Staging in an intercalation compound, with V₄, V₅, V₆, V₇, V₈, W and μ

Each gallery of an infinite layered host is empty or full, n = 0 or 1, and full galleries must be at least 4 apart. The energy is the sum over i of w = V₄nᵢ₋₄nᵢ + V₅nᵢ₋₅nᵢ + V₆nᵢ₋₆nᵢ + V₇nᵢ₋₇nᵢ + V₈nᵢ₋₈nᵢ + Wnᵢ₋₈nᵢ₋₄nᵢ − μnᵢ. Bound the least energy per gallery, E₀, over all sequences, for (V₄, V₅, V₆, V₇, V₈, W, μ) = (−3, 9, 3, 1, 2, 6, 16), (1, 2, −1, −2, −2, 2, 5) and (1, 3, −1, −1, −2, −1, 11).

A sequence is a walk v → v′ on 19 states, the last eight symbols, and w(x) is the cost of appending x, with × if that is forbidden. For any function u, u(v′) − u(v) telescopes, so E₀ ≥ min [w + u(v′) − u(v)] over all steps. Any cycle's mean cost is an upper bound, and the best u reaches the minimum mean cycle.

For (−3, 9, 3, 1, 2, 6, 16), no step is cheaper than appending 1 to 00001000, so E₀ ≥ −3 − 16 = −19. Howard's policy iteration chooses one step p from each state, at first the cheapest. It keeps the best cycle, reroutes the states that miss it, and solves u(v) = w − (cycle mean) + u(v′) along p. The next round takes the steps of least w + u(v′). The table gives each round's p, after rerouting, and its u.

v | w(0) | w(1) | p₁ | u₁ | p₂ | u₂
00000000 | 0 | −16 | 1 | −85/4 | 1 | −32/5
00000001 | 0 | × | 0 | −8 | 0 | 32/5
00000010 | 0 | × | 0 | −43/4 | 0 | 16/5
00000100 | 0 | × | 0 | −27/2 | 0 | 0
00001000 | 0 | −19 | 1 | −65/4 | 1 | −16/5
00010000 | 0 | −7 | 1 | −49/4 | 0 | −1/5
00010001 | 0 | × | 0 | 0 | 0 | 63/5
00100000 | 0 | −13 | 1 | −73/4 | 1 | −17/5
00100001 | 0 | × | 0 | −8 | 0 | 32/5
00100010 | 0 | × | 0 | −11/4 | 0 | 47/5
01000000 | 0 | −15 | 1 | −81/4 | 1 | −27/5
01000001 | 0 | × | 0 | −8 | 0 | 32/5
01000010 | 0 | × | 0 | −43/4 | 0 | 16/5
01000100 | 0 | × | 0 | −11/2 | 0 | 31/5
10000000 | 0 | −14 | 1 | −77/4 | 1 | −22/5
10000001 | 0 | × | 0 | −8 | 0 | 32/5
10000010 | 0 | × | 0 | −43/4 | 0 | 16/5
10000100 | 0 | × | 0 | −27/2 | 0 | 0
10001000 | 0 | −11 | 1 | −33/4 | 0 | 3

Gaps are relative to the full range of the energy per gallery, from the minimum to the maximum mean cycle, 16/5.
Round 1: repeating (0001) gives E₀ ≤ −11/4. The worst step, 00010000 → 00100000, gives E₀ ≥ −73/4 + 49/4 = −6, a gap of 102%.
Round 2: repeating (0100000100) gives E₀ ≤ −16/5. Take u = u₂. Then no excess Δ = w + u(v′) − u(v) + 16/5 is negative:

v | u | Δ(0) | Δ(1)
00000000 | −32/5 | 16/5 | 0
00000001 | 32/5 | 0 | ×
00000010 | 16/5 | 0 | ×
00000100 | 0 | 0 | ×
00001000 | −16/5 | 31/5 | 0
00010000 | −1/5 | 0 | 14/5
00010001 | 63/5 | 0 | ×
00100000 | −17/5 | 6/5 | 0
00100001 | 32/5 | 0 | ×
00100010 | 47/5 | 0 | ×
01000000 | −27/5 | 21/5 | 0
01000001 | 32/5 | 0 | ×
01000010 | 16/5 | 0 | ×
01000100 | 31/5 | 0 | ×
10000000 | −22/5 | 6/5 | 0
10000001 | 32/5 | 0 | ×
10000010 | 16/5 | 0 | ×
10000100 | 0 | 0 | ×
10001000 | 3 | 0 | 9/5

Δ vanishes along 00010001 → 00100010 → 01000100 → 10001000 → 00010000 → 00100000 → 01000001 → 10000010 → 00000100 → 00001000 → 00010001, which repeats (0000010001), with spacings 6 and 4, so E₀ = (V₄ + V₆ − 2μ)/10 = −16/5. No other cycle ties. A cheapest fault, …(0000010001) 00000010001 (0000010001)…, pays 6/5 on 00100000 → 01000000. Now vary μ alone. As E₀ is concave, certificates at the crossings and limits (not shown) prove the whole table.

a ground state | E₀ | range
(0) | 0 | μ ≤ −3/2
(0000000010001) | (−3 − 2μ)/13 | −3/2 ≤ μ ≤ 7/4
(00000010001) | (−2 − 2μ)/11 | 7/4 ≤ μ ≤ 10
(0000010001) | −μ/5 | 10 ≤ μ ≤ 25
(0001) | (5 − μ)/4 | μ ≥ 25

For (1, 2, −1, −2, −2, 2, 5), no step is cheaper than appending 1 to 01000000, so E₀ ≥ −2 − 5 = −7.

v | w(0) | w(1) | p₁ | u₁ | p₂ | u₂
00000000 | 0 | −5 | 1 | −4 | 1 | −4
00000001 | 0 | × | 0 | 0 | 0 | 0
00000010 | 0 | × | 0 | −1 | 0 | −1
00000100 | 0 | × | 0 | −2 | 0 | −2
00001000 | 0 | −4 | 1 | −3 | 1 | −3
00010000 | 0 | −3 | 1 | −2 | 0 | −4
00010001 | 0 | × | 0 | 0 | 0 | 0
00100000 | 0 | −6 | 1 | −5 | 1 | −5
00100001 | 0 | × | 0 | 0 | 0 | 0
00100010 | 0 | × | 0 | −1 | 0 | −1
01000000 | 0 | −7 | 1 | −6 | 1 | −6
01000001 | 0 | × | 0 | 0 | 0 | 0
01000010 | 0 | × | 0 | −1 | 0 | −1
01000100 | 0 | × | 0 | −2 | 0 | −2
10000000 | 0 | −7 | 1 | −6 | 1 | −6
10000001 | 0 | × | 0 | 0 | 0 | 0
10000010 | 0 | × | 0 | −1 | 0 | −1
10000100 | 0 | × | 0 | −2 | 0 | −2
10001000 | 0 | −4 | 1 | −3 | 1 | −3

Gaps are relative to the full range, 1.
Round 1: repeating (0001) gives E₀ ≤ −1. The worst step, 00010000 → 00100000, gives E₀ ≥ −5 + 2 = −3, a gap of 200%.
Round 2: repeating (0001) gives E₀ ≤ −1. Take u = u₂. Then no excess Δ = w + u(v′) − u(v) + 1 is negative:

v | u | Δ(0) | Δ(1)
00000000 | −4 | 1 | 0
00000001 | 0 | 0 | ×
00000010 | −1 | 0 | ×
00000100 | −2 | 0 | ×
00001000 | −3 | 0 | 0
00010000 | −4 | 0 | 2
00010001 | 0 | 0 | ×
00100000 | −5 | 0 | 0
00100001 | 0 | 0 | ×
00100010 | −1 | 0 | ×
01000000 | −6 | 1 | 0
01000001 | 0 | 0 | ×
01000010 | −1 | 0 | ×
01000100 | −2 | 0 | ×
10000000 | −6 | 3 | 0
10000001 | 0 | 0 | ×
10000010 | −1 | 0 | ×
10000100 | −2 | 0 | ×
10001000 | −3 | 0 | 0

Δ vanishes along 00010001 → 00100010 → 01000100 → 10001000 → 00010001, which repeats (0001), which is stage 4, so E₀ = (V₄ + V₈ + W − μ)/4 = −1. Other cycles, such as (000001), (0000001) and (0000010001), have no excess either. In all, 16 steps on 13 states lie on such cycles. The largest eigenvalue of their adjacency matrix is the root 1.2207 of x⁴ − x − 1, whose logarithm, 0.199, is the residual entropy per gallery. Now vary μ alone.

a ground state | E₀ | range
(0) | 0 | μ ≤ −2
(0000001) | (−2 − μ)/7 | −2 ≤ μ ≤ 5
(0001) | (1 − μ)/4 | μ ≥ 5

For (1, 3, −1, −1, −2, −1, 11), no step is cheaper than appending 1 to 10000000, so E₀ ≥ −2 − 11 = −13.

v | w(0) | w(1) | p₁ | u₁ | p₂ | u₂
00000000 | 0 | −11 | 1 | −19/4 | 1 | −19/4
00000001 | 0 | × | 0 | 3 | 0 | 3
00000010 | 0 | × | 0 | −1/4 | 0 | −1/4
00000100 | 0 | × | 0 | −7/2 | 0 | −7/2
00001000 | 0 | −10 | 1 | −27/4 | 1 | −27/4
00010000 | 0 | −8 | 1 | −7/4 | 0 | −5/2
00010001 | 0 | × | 0 | 0 | 0 | 0
00100000 | 0 | −12 | 1 | −23/4 | 1 | −23/4
00100001 | 0 | × | 0 | 3 | 0 | 3
00100010 | 0 | × | 0 | −13/4 | 0 | −13/4
01000000 | 0 | −12 | 1 | −23/4 | 1 | −23/4
01000001 | 0 | × | 0 | 3 | 0 | 3
01000010 | 0 | × | 0 | −1/4 | 0 | −1/4
01000100 | 0 | × | 0 | −13/2 | 0 | −13/2
10000000 | 0 | −13 | 1 | −27/4 | 1 | −27/4
10000001 | 0 | × | 0 | 3 | 0 | 3
10000010 | 0 | × | 0 | −1/4 | 0 | −1/4
10000100 | 0 | × | 0 | −7/2 | 0 | −7/2
10001000 | 0 | −13 | 1 | −39/4 | 1 | −39/4

Gaps are relative to the full range, 13/4.
Round 1: repeating (0001) gives E₀ ≤ −13/4. The worst step, 00010000 → 00100000, gives E₀ ≥ −23/4 + 7/4 = −4, a gap of 23%.
Round 2: repeating (0001) gives E₀ ≤ −13/4. Take u = u₂. Then no excess Δ = w + u(v′) − u(v) + 13/4 is negative:

v | u | Δ(0) | Δ(1)
00000000 | −19/4 | 13/4 | 0
00000001 | 3 | 0 | ×
00000010 | −1/4 | 0 | ×
00000100 | −7/2 | 0 | ×
00001000 | −27/4 | 15/2 | 0
00010000 | −5/2 | 0 | 3/4
00010001 | 0 | 0 | ×
00100000 | −23/4 | 13/4 | 0
00100001 | 3 | 0 | ×
00100010 | −13/4 | 0 | ×
01000000 | −23/4 | 9/4 | 0
01000001 | 3 | 0 | ×
01000010 | −1/4 | 0 | ×
01000100 | −13/2 | 0 | ×
10000000 | −27/4 | 21/4 | 0
10000001 | 3 | 0 | ×
10000010 | −1/4 | 0 | ×
10000100 | −7/2 | 0 | ×
10001000 | −39/4 | 21/2 | 0

Δ vanishes along 00010001 → 00100010 → 01000100 → 10001000 → 00010001, which repeats (0001), which is stage 4, so E₀ = (V₄ + V₈ + W − μ)/4 = −13/4. No other cycle ties. A cheapest fault, …(0001) 0000010001 (0001)…, pays 21/2 on 10001000 → 00010000. Now vary μ alone.

a ground state | E₀ | range
(0) | 0 | μ ≤ −2
(0001) | (−2 − μ)/4 | μ ≥ −2